Quantum Max Cut on a graph with 12 vertices and 18 edges

On 12 qubits, hᵢⱼ = (1 − SWAPᵢⱼ)/2 projects on a singlet. Bound the top eigenvalue λ of Σ hᵢⱼ over the 18 edges 1–2, 1–9, 2–3, 2–8, 3–4, 3–5, 4–5, 4–12, 5–6, 6–7, 6–10, 7–8, 8–9, 8–10, 9–10, 9–12, 10–11, 11–12.

Bounds are rounded outwards (lower ones down, upper ones up). Percentages come from the printed bounds, and the share of λ that the matching achieves is rounded down.

Any state's score bounds λ from below. A maximum cut, {1,3,6,8,11,12} | {2,4,5,7,9,10}, misses 4–5, 9–10, 11–12, and scores 15/2 as a product state. Singlets on the matching 1–9, 2–8, 3–5, 4–12, 6–7, 10–11 leave 1/4 on the other edges, and score 6 + 12/4 = 9.

From above, a star of d edges has Σh ≤ (d+1)/2, so the positive parts of 2⟨h⟩ − 1 form a fractional matching. Its dual, yᵢ + yⱼ ≥ 1 with y = 1/2 on every vertex, gives λ ≤ (18 + 6)/2 = 12.

Squares of Hermitian operators are nonnegative, and expand by h² = h and {hᵢⱼ, hᵢₖ} = (hᵢⱼ + hᵢₖ − hⱼₖ)/2. Images are under the 3 symmetries generated by (1 7 11)(2 6 12)(3 5 4)(8 10 9).
  (4 − 2h₁,₂ − 3h₁,₉)² = 16 − 9h₁,₂ − 12h₁,₉ − 3h₂,₉, weight 19, 3 images
  (6 − 3h₁,₂ − 4h₂,₃ − 2h₂,₈)² = 36 − 18h₁,₂ − 22h₂,₃ − 13h₂,₈ − 6h₁,₃ − 3h₁,₈ − 4h₃,₈, weight 43, 3 images
  (5 − 3h₁,₉ − 2(h₈,₉ + h₉,₁₀) − h₉,₁₂)² = 25 − 13.5h₁,₉ − 10(h₈,₉ + h₉,₁₀) − 5.5h₉,₁₂ − 3(h₁,₈ + h₁,₁₀) − 1.5h₁,₁₂ − 2h₈,₁₀ − (h₈,₁₂ + h₁₀,₁₂), weight 11, 3 images
  (10 − 6h₁,₉ − 3(h₈,₉ + h₉,₁₀ + h₉,₁₂))² = 100 − 57h₁,₉ − 33(h₈,₉ + h₉,₁₀ + h₉,₁₂) − 9(h₁,₈ + h₁,₁₀ + h₁,₁₂) − 4.5(h₈,₁₀ + h₈,₁₂ + h₁₀,₁₂), weight 10, 3 images
  (3 − 2(h₃,₄ + h₃,₅ + h₄,₅))² = 9 − 6(h₃,₄ + h₃,₅ + h₄,₅), weight 158
The weighted sum is ≥ 0, with constant 3×19×16 + 3×43×36 + 3×11×25 + 3×10×100 + 158×9 = 10803. Dropping non-edges, each coefficient of −h should reach 947:
  1–2, 6–7, 11–12: 19×9 + 43×18 = 945, short by 2 each
  1–9, 7–8, 10–11: 19×12 + 11×13.5 + 10×57 = 946.5, short by 0.5 each
  2–3, 4–12, 5–6: 43×22 = 946, short by 1 each
  2–8, 6–10, 9–12: 43×13 + 11×5.5 + 10×33 = 949.5
  3–4, 3–5, 4–5: 158×6 = 948
  8–9, 8–10, 9–10: 2×11×10 + 11×2 + 2×10×33 + 10×4.5 = 947
Since h ≤ 1, λ ≤ (10803 + 10.5)/947 < 11.4187.

Diagonalization certifies 10.57696 ≤ λ ≤ 10.57697. Measured from the lower end, the stars are 13% off and these squares 8.0%. At level k of a hierarchy, a semidefinite program finds the best sum of squares of degree-k polynomials in Paulis or swaps:
  Pauli level 1 (22 moments): λ ≤ 15.3430, 45% off
  swap level 1 (517 moments, 0.2 s): λ ≤ 10.8665, 2.7% off
  Pauli level 2 (517 moments, 0.7 s): λ ≤ 10.6864, 1.0% off
  swap level 1 plus products of two edges (2105 moments, 10 s): λ ≤ 10.57735, 0.0037% off

Uncertified ⟨h⟩ at swap level 1 (in brackets, the top eigenstate), for one edge of each symmetry class: 0.63 (0.61) on 1–2, 0.76 (0.76) on 1–9, 0.72 (0.74) on 2–3, 0.56 (0.54) on 2–8, 0.49 (0.46) on 3–4, 0.45 (0.42) on 8–9.

Total spin 6 scores 0. For each lower total spin S, the top eigenvalue, and its bound from swap level 1 with ⟨hS²⟩ = S(S+1)⟨h⟩ imposed:
  S = 5, irrep [11,1], dimension 12 − 1 = 11: x/2 ≈ 2.944, where x⁴ − 14x³ + 67x² − 126x + 75 = 0; bound 3.044
  S = 4, irrep [10,2], dimension 66 − 12 = 54: 5.408; bound 5.828
  S = 3, irrep [9,3], dimension 220 − 66 = 154: 7.645; bound 8.028
  S = 2, irrep [8,4], dimension 495 − 220 = 275: 9.054; bound 9.569
  S = 1, irrep [7,5], dimension 792 − 495 = 297: 10.048; bound 10.534
  S = 0, irrep [6,6], dimension 924 − 792 = 132: 10.577; bound 10.842
Only S = 0 has a bound reaching λ.

By the printed squares alone, the matching achieves 9/11.4187 ≥ 78.8% of λ.